A correlation in the Blume–Emery–Griffiths model on the bilayer honeycomb lattice

The infinite bilayer honeycomb lattice has sites A, B, C and D in each cell (x,y). The bonds are A–B, A–C, A–C(−1,0), A–C(0,−1), B–D, B–D(−1,0), B–D(0,−1), C–D and their translates, where a bare letter means cell 0. Each site has a spin σ = +1, 0 or −1. The Boltzmann weight has a factor (3/4)^(σᵢσⱼ) · (1/2)^(σᵢ²σⱼ²) for each bond and 10^(σᵢ²) for each site. Bound ⟨σᵢ²σⱼ²⟩ on sites A and C, averaged over the lattice's symmetries, in any periodic Gibbs state.

Bounds are rounded outwards (lower ones down, upper ones up), and the gaps between them come from the printed numbers.

Averaging over lattice symmetries and reversing all spins keeps a state Gibbs. In a Gibbs state any finite set of free sites has Boltzmann probabilities given its boundary (the Dobrushin–Lanford–Ruelle equations), but the boundary's distribution is unknown. So any quantity's average lies between its least and greatest conditional mean, and terms that average to zero by symmetry may be added to it first. The tables give these conditional means, with one boundary state for each distinct row of means, and in each ⟨X⟩ is the wanted average.

Let site 0 = A be free, with the boundary 1 = B, 2 = C, 3 = C(−1,0), 4 = C(0,−1). Take X = (σ₀²σ₂² + σ₀²σ₃² + σ₀²σ₄²)/3, Y = σ₀², V = (σ₂² + σ₃² + σ₄²)/3 and W = (σ₁² + σ₂² + σ₃² + σ₄²)/4. By symmetry ⟨Y⟩ = ⟨V⟩ and ⟨Y⟩ = ⟨W⟩.
boundary | odds +:0:− | X | Y | V | W | X + (4/3)(Y − V) − (14/15)(Y − W) | X + (7/9)(Y − V) − (8/17)(Y − W)
++++ | 32805:165888:327680 | 0.685 | 0.685 | 1 | 1 | 0.559 | 0.588
+++0 | 3645:6912:20480 | 0.5182 | 0.7773 | 2/3 | 3/4 | 0.640 | 0.5914
+++− | 405:1152:1280 | 0.594 | 0.594 | 1 | 1 | 0.432 | 0.469
++00 | 405:288:1280 | 0.285 | 0.854 | 1/3 | 1/2 | 0.649 | 0.523
++0− | 45:48:80 | 250/519 | 125/173 | 2/3 | 3/4 | 0.582 | 0.538
++−− | 5:8:5 | 5/9 | 5/9 | 1 | 1 | 17/45 | 0.419
+000 | 45:12:80 | 0 | 125/137 | 0 | 1/4 | 0.598 | 0.398
+00− | 5:2:5 | 5/18 | 5/6 | 1/3 | 1/2 | 0.633 | 0.510
0+++ | 3645:6912:20480 | 0.7773 | 0.7773 | 1 | 3/4 | 0.455 | 0.591
0++0 | 405:288:1280 | 0.56935 | 0.85403 | 2/3 | 1/2 | 0.489 | 0.548
0++− | 45:48:80 | 125/173 | 125/173 | 1 | 3/4 | 0.378 | 0.520
0+00 | 45:12:80 | 125/411 | 125/137 | 1/3 | 1/4 | 0.458 | 0.443
0+0− | 5:2:5 | 5/9 | 5/6 | 2/3 | 1/2 | 0.467 | 0.528
0000 | 10:1:10 | 0 | 20/21 | 0 | 0 | 0.381 | 0.293
X + (4/3)(Y − V) − (14/15)(Y − W) is least at ++−−, so ⟨X⟩ ≥ 17/45. X + (7/9)(Y − V) − (8/17)(Y − W) is greatest at +++0, so ⟨X⟩ ≤ 0.5914.

Let sites 0 = C(−1,0) and 1 = A be free, with the boundary 2 = A(−1,0), 3 = A(−1,1), 4 = D(−1,0), 5 = B, 6 = C, 7 = C(0,−1). Take X = σ₀²σ₁², Y = (σ₀² + σ₁²)/2 and V = (σ₂² + σ₃² + σ₄² + σ₅² + σ₆² + σ₇²)/6. By symmetry ⟨Y⟩ = ⟨V⟩.
boundary | X | Y | V | X − (7/25)(Y − V) | X − (4/13)(Y − V)
++++++ | 0.407 | 0.666 | 1 | 0.501 | 0.510
+++++0 | 0.4803 | 0.7150 | 5/6 | 0.513 | 0.517
+++++− | 0.3868 | 0.6502 | 1 | 0.485 | 0.494
++++00 | 0.546 | 0.758 | 2/3 | 0.520 | 0.518
++++0− | 0.4892 | 0.7177 | 5/6 | 0.522 | 0.525
++++−− | 0.413 | 0.665 | 1 | 0.507 | 0.516
+++000 | 0.5975 | 0.7905 | 1/2 | 0.516 | 0.508
+++00− | 0.5726 | 0.7720 | 2/3 | 0.543 | 0.540
+++0−− | 0.531 | 0.743 | 5/6 | 0.556 | 0.559
+++−−− | 0.4746 | 0.7044 | 1 | 0.557 | 0.5656
++0++0 | 0.5648 | 0.7653 | 2/3 | 0.537 | 0.534
++0++− | 0.446 | 0.694 | 5/6 | 0.485 | 0.489
++0+00 | 0.6381 | 0.8086 | 1/2 | 0.552 | 0.543
++0+0− | 0.5625 | 0.7628 | 2/3 | 0.536 | 0.533
++0+−− | 0.4662 | 0.7049 | 5/6 | 0.502 | 0.506
++0000 | 0.694 | 0.841 | 1/3 | 0.552 | 0.538
++000− | 0.657 | 0.818 | 1/2 | 0.568 | 0.559
++00−− | 0.6015 | 0.7851 | 2/3 | 0.568 | 0.565
++−++− | 0.3575 | 0.6270 | 1 | 0.4619 | 0.472
++−+00 | 0.4964 | 0.7302 | 2/3 | 0.479 | 0.477
++−+0− | 0.44077 | 0.68789 | 5/6 | 0.481 | 0.486
++−+−− | 0.3677 | 0.6329 | 1 | 0.470 | 0.481
++−000 | 0.5347 | 0.7575 | 1/2 | 0.463 | 0.455
++−00− | 0.507 | 0.736 | 2/3 | 0.488 | 0.486
+00+00 | 0.717 | 0.852 | 1/3 | 0.572 | 0.557
+00+0− | 0.623 | 0.800 | 1/2 | 0.539 | 0.531
+00000 | 0.7755 | 0.8842 | 1/6 | 0.575 | 0.555
+0000− | 0.726 | 0.857 | 1/3 | 0.579 | 0.565
+0−+0− | 0.542 | 0.750 | 2/3 | 0.519 | 0.516
+0−000 | 625/937 | 775/937 | 1/3 | 0.529 | 0.515
000000 | 625/748 | 685/748 | 0 | 0.579 | 0.554
X − (7/25)(Y − V) is least at ++−++−, so ⟨X⟩ ≥ 0.4619. X − (4/13)(Y − V) is greatest at +++−−−, so ⟨X⟩ ≤ 0.5656.

Using every such identity gives a linear program for the boundary states' probabilities. Each row below adds one set of free sites, which replaces any that it contains. Gaps are relative to |⟨σᵢ²σⱼ²⟩ − 4/9|, the distance from random states, which is 0.0741 at the last row's midpoint.
region added | unknowns | ⟨σᵢ²σⱼ²⟩ ≥ | ⟨σᵢ²σⱼ²⟩ ≤ | gap | time
each single site | 16 | 0.378 | 0.592 | 289% | 0.01 s
C(−1,0), A | 116 | 0.493 | 0.546 | 72% | 0.02 s
A, B | 168 | 0.494 | 0.546 | 70% | 0.04 s
C(−1,0), A, B | 574 | 0.502 | 0.534 | 43% | 0.6 s
C(−1,0), D(−1,0), A, B | 481 | 0.503 | 0.534 | 42% | 0.5 s

In row 3, the range is [0.357, 0.836] from one region and its own symmetries alone, [0.462, 0.566] with identities between single sites and [0.487, 0.546] with those between pairs. The largest shifts, in total variation, that each neighbour alone can cause in a site's distribution sum to as much as 4×35/137 ≈ 1.02, so Dobrushin's criterion does not apply. With the weight (3/4)^(σᵢσⱼ) changed to w^(σᵢσⱼ), row 3 gives [0.565, 0.919] at w = 2/5, [0.524, 0.687] at w = 3/5, [0.481, 0.514] at w = 5/6 and [0.474, 0.503] at w = 10/11.